Replacing the long-range repulsion in a 12-dot piece of the triangular lattice by a short-range lower bound

The dots, with one orbital each, lie on a triangular grid:

 1   2   3       4
   5   6   7   8   9
10  11          12

The 19 nearest-neighbour bonds are 1–2–3, 5–6–7–8–9, 10–11, 1–5, 2–5, 2–6, 3–6, 3–7, 4–8, 4–9, 5–10, 5–11, 6–11, 8–12 and 9–12. The Hamiltonian is H = −t Σ hᵢⱼ + U Σ nᵢ↑nᵢ↓ + Σ Vᵢⱼnᵢnⱼ, where hᵢⱼ = Σσ (c†ᵢσ cⱼσ + h.c.) hops along a bond. Here t = 1 and U = 12, so energies are in units of t. The last sum has each pair of dots once. At r spacings apart, Vᵢⱼ is 6/r rounded to 0.01.

E₀ is the lowest energy of this finite extended Hubbard model with three electrons. How much of the repulsion can a short-range model keep, while staying below it as an operator?

Bounds are rounded outwards (lower ones down, upper ones up), and the uniform repulsion W is rounded down. Errors come from the printed numbers.

Up to one-body terms the repulsion is ½Σᵢⱼ Vᵢⱼnᵢnⱼ, with Vᵢᵢ = U. Some of its rows are:
dot 1: 12.00, 6.00, 3.00, 1.50, 6.00, 3.46, 2.27, 1.66, 1.31, 3.46, 3.00, 1.38
dot 2: 6.00, 12.00, 6.00, 2.00, 6.00, 6.00, 3.46, 2.27, 1.66, 3.00, 3.46, 1.73
dot 3: 3.00, 6.00, 12.00, 3.00, 3.46, 6.00, 6.00, 3.46, 2.27, 2.27, 3.00, 2.27
dot 4: 1.50, 2.00, 3.00, 12.00, 1.66, 2.27, 3.46, 6.00, 6.00, 1.38, 1.73, 3.46
dot 5: 6.00, 6.00, 3.46, 1.66, 12.00, 6.00, 3.00, 2.00, 1.50, 6.00, 6.00, 1.66
dot 6: 3.46, 6.00, 6.00, 2.27, 6.00, 12.00, 6.00, 3.00, 2.00, 3.46, 6.00, 2.27

Put xᵢ = nᵢ − ρᵢ, with ρ = (0.22, 0.31, 0.21, 0.18, 0.3, 0.26, 0.09, 0.21, 0.41, 0.34, 0.27, 0.2) rounded from the density of H's numerical ground state, so that Σxᵢ = 0; all eigenvalues below are on such neutral vectors. If V − W is positive semidefinite on them, dropping ½x·(V − W)x can only lower the energy. This is Onsager's argument, and it leaves the repulsion W and a one-body potential. The simpler model's ground state, tried in the full H, also gives an upper bound. A uniform on-site W can be as large as V's least eigenvalue, 3.670, whose charge pattern is (0.21, −0.31, 0.14, −0.12, −0.23, 0.55, −0.49, 0.40, −0.04, 0.16, −0.19, −0.10). With W = 3.67, the dropped term's mean in H's numerical ground state is spread over V's eigenvectors as follows.

eigenvalue v | ⟨x²⟩ along it | ½(v − 3.67)⟨x²⟩
3.670 | 0.2151 | 0.000
4.191 | 0.2700 | 0.070
4.582 | 0.2509 | 0.114
5.072 | 0.2834 | 0.199
5.207 | 0.2675 | 0.206
6.651 | 0.2618 | 0.390
7.260 | 0.1981 | 0.356
8.549 | 0.1910 | 0.466
11.487 | 0.1533 | 0.599
13.696 | 0.1148 | 0.575
23.671 | 0.0176 | 0.176

A small semidefinite program then chooses, for each of three ranges, a W that is positive semidefinite on neutral vectors and makes that mean nearly least, and V − W ⪰ 0 is checked exactly after rounding. The longest-ranged W is not shown. The table has each entry where some W isn't 0.

dot or pair | V | W on-site | W up to one bond
1 | 12.00 | 5.47 | 8.32
2 | 12.00 | 3.99 | 7.91
3 | 12.00 | 4.61 | 7.23
4 | 12.00 | 3.50 | 7.78
5 | 12.00 | 4.34 | 7.91
6 | 12.00 | 2.29 | 7.54
7 | 12.00 | 1.81 | 7.10
8 | 12.00 | 4.48 | 6.36
9 | 12.00 | 5.64 | 9.32
10 | 12.00 | 4.54 | 8.21
11 | 12.00 | 5.60 | 8.46
12 | 12.00 | 4.15 | 8.53
1–2 | 6.00 | 0 | 2.61
1–5 | 6.00 | 0 | 2.23
2–3 | 6.00 | 0 | 2.01
2–5 | 6.00 | 0 | 2.15
2–6 | 6.00 | 0 | 2.06
3–6 | 6.00 | 0 | 2.13
3–7 | 6.00 | 0 | 2.11
4–8 | 6.00 | 0 | 1.34
4–9 | 6.00 | 0 | 2.71
5–6 | 6.00 | 0 | 2.00
5–10 | 6.00 | 0 | 2.39
5–11 | 6.00 | 0 | 2.48
6–7 | 6.00 | 0 | 2.10
6–11 | 6.00 | 0 | 2.22
7–8 | 6.00 | 0 | 1.65
8–9 | 6.00 | 0 | 2.19
8–12 | 6.00 | 0 | 1.80
9–12 | 6.00 | 0 | 3.04
10–11 | 6.00 | 0 | 2.88

Each interacting model's energy is certified by Cholesky factorization in every spin sector, in about 0.04 s. The best determinant found gives −0.255, which is 0.440 above the last row's upper bound. Errors are measured from that bound, as shares of this correlation energy.

W | largest eigenvalue of V − W | dropped term's mean in H's state | Σ⟨nᵢ↑nᵢ↓⟩ in the simpler model | E₀ ≥ | E₀ ≤ | lower bound's error
none (Hartree) | 23.67 | 7.232 | 0.24 | −9.866 | 3.372 | 2084%
uniform on-site | 20.00 | 3.151 | 0.10 | −4.974 | 1.922 | 973%
on-site | 19.22 | 2.388 | 0.09 | −4.308 | 2.415 | 821%
up to one bond | 9.49 | 0.483 | 0.03 | −1.217 | −0.630 | 119%
up to two bonds | 1.21 | 0.185 | 0.02 | −0.885 | −0.690 | 43%
all of V | 0.00 | 0.000 | 0.02 | −0.696 | −0.695 | –

A lower bound loses the dropped mean plus whatever the simpler model gains by relaxing: in the row “on-site”, 2.388 + 1.225 = 3.613. Cutting V off in the fluctuations x, while keeping the one-body potential, isn't safe. Taking U alone or U and the bonds' Vᵢⱼ as W leaves least eigenvalues of −8.33 and −8.97 in V − W, and gives energies of about 4.853 and −0.331, both above E₀.